Certifying the spin gap of pyridazine in the Pariser–Parr–Pople model

The molecule is C₄H₄N₂, with the SMILES c1ccnnc1. Its six heavy atoms, numbered in that order, have one π orbital each, and the six bonds are 1–2–3–4–5–6 and 1–6. The Hamiltonian is H = −t Σ hᵢⱼ + Σ εᵢnᵢ + U Σ nᵢ↑nᵢ↓ + Σ Vᵢⱼ(nᵢ − 1)(nⱼ − 1), where hᵢⱼ = Σσ (c†ᵢσ cⱼσ + h.c.) hops along a bond. Here t = 2.4 eV and U = 11.26 eV. The site energy εᵢ is −2 eV on nitrogens 4 and 5, and 0 elsewhere. The geometry is idealized as flat, with bonds of 1.4 Å and regular rings. The last sum has each pair of atoms once. At r Å apart, Vᵢⱼ is Ohno's form U/√(1 + (Ur/14.4)²) rounded to 0.01 eV, which at the shortest distances gives 7.59 eV at 1.40 Å, 5.25 eV at 2.425 Å and 4.68 eV at 2.80 Å.

For six π electrons in this finite lattice model, E(S) is the lowest energy with total spin S. Which spin lies lowest, and by how much?

Bounds are rounded outwards (lower ones down, upper ones up, after a tiny safety margin that can shift even round values). Gaps and percentages come from the rounded numbers.

The Hückel levels are −5.802, −3.145, −2.861, 1.289, 2.147 and 4.372 eV, so six free electrons close a shell below a gap of 4.150 eV. Atom by atom, the frontier orbitals are (0.24, −0.24, −0.53, −0.39, 0.39, 0.53) at −2.861 eV and (0.42, −0.42, −0.20, 0.53, −0.53, 0.20) at 1.289 eV.

S | multiplets | free electrons | E(S) ≤ (numerical eigenvector)
0 | 175 | −23.62 | −18.222
1 | 189 | −19.47 | −14.643
2 | 35 | −14.17 | −10.465
3 | 1 | −4.00 | −3.999

The trial states suggest Δ = E(1) − E(0) ≈ 3.579 eV, but a positive lower bound on Δ needs a lower bound on E(1) above −18.222 eV. We minimize ⟨H⟩ over moments for which ⟨A†B⟩ is a positive semidefinite matrix, and verify the dual solution in interval arithmetic. The sector enters as ⟨A†Z⟩ = 0 for Z = Σnᵢ − 6 and the total Sᶻ − S and S⁺, which annihilate a multiplet's top state. Moments are averaged over the symmetry (1↔2, 3↔6, 4↔5). Rung 0 draws A and B from 1, cᵢσ, nᵢ, nᵢ↑nᵢ↓, cᵢ↑cᵢ↓ and the spins Sᵢ, and each later rung adds a family, all together with adjoints, spin-rotated images and i ↔ j.

rung | added | moments | seconds | E(0) ≥ | E(1) ≥ | Δ ≥ | Δ ≤
0 | – | 66 and 117 | 0.2 | −23.201 | −18.401 | −0.179 | 8.558
1 | nᵢ↓cᵢ↑ on the 6 atoms | 90 and 165 | 0.2 | −20.801 | −17.137 | 1.085 | 6.158
2 | c†c and cc on all 15 pairs (the D, Q and G conditions) | 264 and 615 | 3.1 | −18.356 | −14.715 | 3.507 | 3.713
3 | Sᶻᵢcⱼ↑ + S⁻ᵢcⱼ↓ on the 6 bonds | 317 and 721 | 3.5 | −18.356 | −14.715 | 3.507 | 3.713
4 | nᵢcⱼ↑ on the 6 bonds | 412 and 917 | 4.9 | −18.350 | −14.715 | 3.507 | 3.707
5 | c†ⱼ↓cᵢ↑cᵢ↓ on the 6 bonds | 543 and 1179 | 6.6 | −18.323 | −14.712 | 3.510 | 3.680
6 | Sᶻᵢcₖ↑ + S⁻ᵢcₖ↓ on the 6 pairs i, k two bonds apart | 687 and 1509 | 11 | −18.307 | −14.711 | 3.511 | 3.664

Rung 1 is the first to prove Δ > 0, and the last bracket is 4.3% as wide as the expected gap. For the other spins, rung 0 without the condition on S⁺ gives E(S) ≥ −13.601 eV for all S ≥ 2. So the ground state is a singlet, and these bounds put every other spin at least 3.511 eV higher. Here the sectors are small enough for verified Cholesky factorizations of H − E. With the numerical eigenvectors they give −18.2224 ≤ E(0) ≤ −18.2223 eV and −14.6439 ≤ E(1) ≤ −14.6438 eV, so 3.5784 ≤ Δ ≤ 3.5786 eV. The differences of each rung's two lower bounds, 3.664, 3.641, 3.641, 3.635, 3.611 and 3.596 eV from rung 1 on, are only estimates. At rung 6, a rotation-invariant mixture with only ⟨S²⟩ ≥ 2 has 687 moments and gives E(1) ≥ −16.082 eV, a loss of 1.371 eV. Keeping Sᶻ = 1 but dropping the condition on S⁺ gives −14.711 eV, with no loss at these digits.

Some uncertified moments at rung 6, beside the symmetry-averaged trial states', are:

moment | S = 0, optimum | S = 0, trial | S = 1, optimum | S = 1, trial
⟨Sᶻ₁⟩ | 0.000 | 0.000 | 0.189 | 0.193
⟨Sᶻ₃⟩ | 0.000 | 0.000 | 0.131 | 0.126
⟨Sᶻ₄⟩ | 0.000 | 0.000 | 0.180 | 0.181
⟨h₁₂⟩ | 1.304 | 1.311 | 0.822 | 0.804
⟨h₁₆⟩ | 1.244 | 1.250 | 0.975 | 0.981
⟨h₃₄⟩ | 1.302 | 1.310 | 1.008 | 1.027
⟨h₄₅⟩ | 1.224 | 1.228 | 0.825 | 0.814
electrons per orbital at −3.145 | 1.937 | 1.943 | 1.468 | 1.438
electrons per orbital at −2.861 | 1.922 | 1.929 | 1.532 | 1.565
electrons per orbital at 1.289 | 0.078 | 0.071 | 0.594 | 0.580
electrons per orbital at 2.147 | 0.065 | 0.059 | 0.414 | 0.427